Local energies of the spin-(3/2, ½) XX chain with a field along z

Each cell n ∈ ℤ has spins aₙ and bₙ of lengths 3/2 and ½ (ħ = 1), and

H = Σₙ [aˣₙbˣₙ + aʸₙbʸₙ + bˣₙaˣₙ₊₁ + bʸₙaʸₙ₊₁ − 0.75 (aᶻₙ + bᶻₙ)].

Bound the ground-state energy per cell, e, by Barta's inequality with Jastrow functions.

Bounds are rounded outwards (lower ones down, upper ones and ⟨H⟩ up), but a fraction's decimal after ≈ is rounded to the nearest. Gaps come from the printed bounds.

Turning every aₙ by π about z leaves no positive off-diagonal element. The ground state is then nonnegative, so for any ψ > 0, e is an average of the local energy Hψ/ψ per cell over configurations, and at least its minimum. For spins of length s and z component m, put ψ = φ Π √binomial(2s, s + m). A step from m to m ± 1 then contributes s ∓ m in place of a square root. A pattern lists the sites in the order a₁, b₁, a₂, … and repeats. Single and double arrows are m = ±½ and ±3/2.

For φ = 1 the local energy is −1.5 on ⇑↑, −3.75 on ⇑↓, −1.75 on ↑↑, −2 on ↑↓, −2.625 on ⇑↑⇑↓ and −2.875 on ⇑↓↑↓, and a search of all patterns finds nothing lower than −3.75.

For φ = Πₙ u^((aᶻₙ)²), lowering aᶻₙ and raising bᶻₙ multiplies φ by u^(−2aᶻₙ + 1); lowering bᶻₙ and raising aᶻₙ₊₁, by u^(2aᶻₙ₊₁ + 1) (with the values before the move).

pattern | local energy | at u = 4/3
⇑↑ | −1.5 | −1.5000
⇑↓ | −0.75 − 3u⁻² | −2.4375
↑↑ | −0.75 − u² | −2.5278
↑↓ | −2 | −2.0000
↑↑↑↓ | −1.375 − 0.5u² | −2.2639

Each piece of the local energy depends on at most two consecutive spins, so a configuration is a path through overlapping words, and the lowest is a cycle. The table shows a few, including the lowest from a search of them all, the pattern ↑↑, so e ≥ −91/36 ≈ −2.5278.

For φ = Πₙ u^(bᶻₙ) v^((aᶻₙ)²) w^(2 (aᶻₙbᶻₙ + bᶻₙaᶻₙ₊₁)), lowering aᶻₙ and raising bᶻₙ multiplies φ by u v^(−2aᶻₙ + 1) w^(−2bᶻₙ₋₁ + 2aᶻₙ + 2aᶻₙ₊₁ − 1); lowering bᶻₙ and raising aᶻₙ₊₁, by u⁻¹ v^(2aᶻₙ₊₁ + 1) w^(−2aᶻₙ − 2aᶻₙ₊₁ + 2bᶻₙ₊₁ − 1).

pattern | local energy | at u = 15/16, v = 15/14, w = 11/12
⇑↑ | −1.5 | −1.5000
⇑↓ | −0.75 − 3uv⁻²w⁶ | −2.2036
↑↑ | −0.75 − u⁻¹v²w⁻² | −2.20724
↑↓ | −2uw² | −1.5755
↑↑↑↓ | −0.375 − 0.5u⁻¹v²w⁻⁴ − u | −2.1796

With words of four spins, the search finds no cycle below the pattern ↑↑, so e ≥ −2.2073.

A matrix-product state of bond dimension 32 gives e ≤ −2.083. Each row below optimizes one factor for every product of z components of its type, but for the conserved total, whose factor affects only ⟨H⟩ and is tuned for that. Distances count places in the order above. The factors printed above were simplified, so a row of the same type can do better. A gap is the distance to −2.083 as a fraction of |e| ≈ 2.083.

products | factors | e ≥ | gap | some lowest patterns | ⟨H⟩ in ψ | time without ⟨H⟩
one site, degree ≤ 2 | 2 | −2.483 | 19% | ⇑↓, ↑↑ | −1.886 | 0.01 s
pairs, distance ≤ 1 | 4 | −2.188 | 5.0% | ⇑↓, ↑↑, ↑↑↑↓ | −1.988 | 0.02 s
pairs, distance ≤ 2 | 6 | −2.165 | 3.9% | ⇑↓, ↑↑, ⇑↑↑↓ | −2.012 | 0.03 s
pairs, distance ≤ 3 | 8 | −2.157 | 3.6% | ↑↑, ⇑↑↑↓, ⇑↓↑↑ | −2.016 | 0.1 s
pairs, distance ≤ 4 | 10 | −2.154 | 3.4% | ⇑↓, ↑↑, ⇑↑↑↓ | not computed | 0.8 s
degree ≤ 4, distance ≤ 1 | 9 | −2.188 | 5.0% | ⇑↓, ↑↑, ↑↑↑↓ | −1.973 | 0.05 s
degree ≤ 4, distance ≤ 2 | 21 | −2.165 | 3.9% | ⇑↓, ↑↑, ⇑↑↑↓ | −1.982 | 1 s

So local energies and that state give −2.154 ≤ e ≤ −2.083. The lower bound comes from the optimized factors of the row “pairs, distance ≤ 4”, by a separate certificate that is not printed. For comparison, locally translation-invariant density matrices on six spins give e ≥ −2.118 (0.5 s), a gap of 0.035, which is 2.0 times narrower than the 0.071 of local energies. Altogether, with those density matrices, −2.118 ≤ e ≤ −2.083.